Symmetry sectors of the t–J model on the complete bipartite graph of 2 + 3 sites

The bonds ⟨ij⟩ are 1–3, 1–4, 1–5, 2–3, 2–4, 2–5. N electrons, at most one to a site, hop with amplitude −t and interact by Σ J(Sᵢ·Sⱼ − nᵢnⱼ/4). Enclose the lowest eigenvalue E₀, and find its symmetry, for
  N = 4; t = 1; J = 4

The distance from E₀ to the levels of any other sector is rounded down.

Label an empty site 0, and order the creation operators by site, ↑ before ↓. A symmetry relabels them, and reordering gives a sign. Take Sᶻ = 0, which every multiplet has. Split the 30 states by their signs under the site swap (1 2)(3 4), the site swap (1 2) and ↑ ↔ ↓. In a sector, the amplitudes of a few configurations fix the rest, and each row below gives Hψ at one of them.

Sector (+ + +), on ↑↓↑↓0, ↑↓↑0↓, ↑0↑↓↓: [[−4, 0, −2], [0, −4, 1], [−1, 1, −6]]. Each diagonal entry, less the sizes of the rest of its row, gives the start of a Gershgorin disc: −6, −5, −8. So no level is below −8.

Sector (+ + −), on ↑↓↑0↓, ↑0↑↓↓: [[−4, 1], [1, −2]]. Gershgorin's discs start at −5, −3. So no level is below −5.

Sector (+ − +), on ↑↑↓↓0, ↑↑↓0↓, ↑↓↑↓0, ↑↓↑0↓, ↑0↑↓↓, ↑0↓↓↑: [[−8, 0, 8, 0, 0, −2], [0, −8, 0, 8, 2, 0], [4, 0, −4, 0, −2, 0], [0, 4, 0, −4, 1, 1], [0, 1, −1, 1, −2, 2], [−1, 0, 0, 2, 4, −4]]. Its characteristic polynomial is x⁶ + 30x⁵ + 279x⁴ + 648x³ − 1710x² − 4968x = x(x + 12)(x² − 6)(x² + 18x + 69). The factor x² + 18x + 69 first vanishes at −9 − 2√3 ≈ −12.46 and x² − 6 first vanishes at −√6 ≈ −2.45. The lowest root is −9 − 2√3 ≈ −12.4641.

Sector (+ − −), on ↑↑↓↓0, ↑↑↓0↓, ↑↓↑0↓, ↑0↑↓↓, ↑0↓↓↑: [[−8, 0, 0, 0, −2], [0, −8, 0, 2, 0], [0, 0, −4, 1, −1], [0, 1, 1, −6, −2], [−1, 0, −2, −4, −4]]. Gershgorin's discs start at −10, −10, −6, −10, −11. So no level is below −11.

Sector (− + +), on ↑↓↑0↓, ↑0↑↓↓, ↑0↓↓↑: [[−4, 1, −1], [1, −2, 2], [−2, 4, −4]]. Gershgorin's discs start at −6, −5, −10. So no level is below −10.

Sector (− + −), on ↑↓↑↓0, ↑↓↑0↓, ↑0↑↓↓, ↑0↓↓↑: [[−4, 0, −2, 0], [0, −4, 1, 1], [−1, 1, −6, −2], [0, 2, −4, −4]]. Gershgorin's discs start at −6, −6, −10, −10. So no level is below −10.

Sector (− − +), on ↑↑↓0↓, ↑↓↑0↓, ↑0↑↓↓: [[−8, 8, −2], [4, −4, 1], [−1, 1, −6]]. Its polynomial is x³ + 18x² + 69x = x(x² + 18x + 69). The lowest root is −9 − 2√3 ≈ −12.4641.

Sector (− − −), on ↑↑↓0↓, ↑↓↑↓0, ↑↓↑0↓, ↑0↑↓↓: [[−8, 0, 0, −2], [0, −4, 0, −2], [0, 0, −4, 1], [−1, −1, 1, −2]]. Gershgorin's discs start at −10, −6, −5, −5. So no level is below −10.

So E₀ = −9 − 2√3 ≈ −12.4641, in sectors (+ − +) and (− − +). Every level of the other sectors is at least 1.46 higher. A bound from the fully symmetric sector alone would have been false.